Sums of squares for a spin-½ chain with XXZ, ZZ and X terms

Each site n ∈ ℤ has a spin ½, with Pauli matrices Xₙ, Yₙ, Zₙ, and

H = Σₙ [XₙXₙ₊₁Zₙ₊₂ − 1.5 ZₙZₙ₊₁ + Xₙ].

Bound the ground-state energy per site, e, by writing H as a constant plus squares.

Bounds are rounded outwards (lower ones down, upper ones up), but values after ≈ are rounded to the nearest. Gaps come from the printed numbers.

Term by term, e ≥ −3.5. Anticommuting terms do better: (X₁X₂Z₃ − 1.5Z₂Z₃ + X₃)² = 4.25, so e ≥ −√4.25 ≥ −2.062.

A square A†A has a nonnegative mean, and a Pauli string's lies in [−1, 1]. Write ≃ for equality once summed over translates.
A = 8 + 2iY₂ + 4X₃ − 6Z₂Z₃ + 2X₁X₂Z₃ + X₃X₄Z₅ has A†A = 125 + 64X₃ − 24X₂Z₃ − 96Z₂Z₃ + 8X₄Z₅ + 32X₁X₂Z₃ − 8X₁Z₂Z₃ + 16X₃X₄Z₅ ≃ 125 + 64X₁ − 16X₁Z₂ − 96Z₁Z₂ + 48X₁X₂Z₃ − 8X₁Z₂Z₃.
B = 8 + 4X₃ − 2iY₄ − 6Z₂Z₃ + 3X₁X₂Z₃ + 2X₃X₄Z₅ has B†B = 133 + 64X₃ − 96Z₂Z₃ + 16X₄Z₅ + 48X₁X₂Z₃ + 32X₃X₄Z₅ + 8X₃Z₄Z₅ ≃ 133 + 64X₁ + 16X₁Z₂ − 96Z₁Z₂ + 80X₁X₂Z₃ + 8X₁Z₂Z₃.
The summand of H is then ≃ (1/128) A†A + (1/128) B†B − 129/64, so e ≥ −129/64 ≈ −2.0156.

Matrix-product states of bond dimension χ give e ≤ −1.9410 (χ = 2), −1.94543 (χ = 4) and −1.94545 (χ = 8 to 32). From its unrounded means, the best has ⟨A†A⟩ = 3.01 and ⟨B†B⟩ = 5.98. With their weights these contribute 0.0235 + 0.0467 = 0.0702, which up to rounding is its excess over −129/64. The best product state found has −1.84960, which puts the correlation energy at about 0.09585. Gaps to −1.94545 below are fractions of that.

A semidefinite program finds the best squares built from all strings, of limited length, in a window of sites, with leftover terms of H bounded by their size:

most factors | most sites spanned | window | strings | e ≥ | gap | time
1 | 1 | 4 | 13 | −2.726 | 814% | 0.01 s
1 | 1 | 12 | 37 | −2.708 | 796% | 0.02 s
2 | 2 | 4 | 40 | −2.006 | 63% | 0.02 s
2 | 2 | 10 | 112 | −1.966 | 21% | 0.3 s
2 | 3 | 6 | 100 | −1.9507 | 5.5% | 0.2 s
3 | 3 | 4 | 112 | −2.006 | 63% | 0.1 s
3 | 3 | 6 | 208 | −1.94590 | 0.47% | 3 s
2 | 3 | 10 | 184 | −1.9493 | 4.0% | 3 s

So −1.94590 ≤ e ≤ −1.94545. The lower bound comes from the row (3, 3, 6), by a separate certificate that is not printed. The row (2, 3, 6) falls from −1.9507 to −1.9540 when the squares may not use YₙZₙ₊₁ anywhere, −1.9539 without Zₙ, −1.9529 without ZₙZₙ₊₁, −1.9527 without XₙZₙ₊₁, −1.9526 without Yₙ, −1.9526 without Xₙ, −1.9519 without XₙYₙ₊₁ and −1.9516 without the identity. Other strings, which it uses no more than these, were not tested.

uncertified mean | best row's optimum | trial state
XₙXₙ₊₁Zₙ₊₂ | −0.353 | −0.351
ZₙZₙ₊₁ | 0.710 | 0.711
Xₙ | −0.528 | −0.528
XₙZₙ₊₁ | 0.356 | 0.358
XₙZₙ₊₁Zₙ₊₂ | −0.327 | −0.327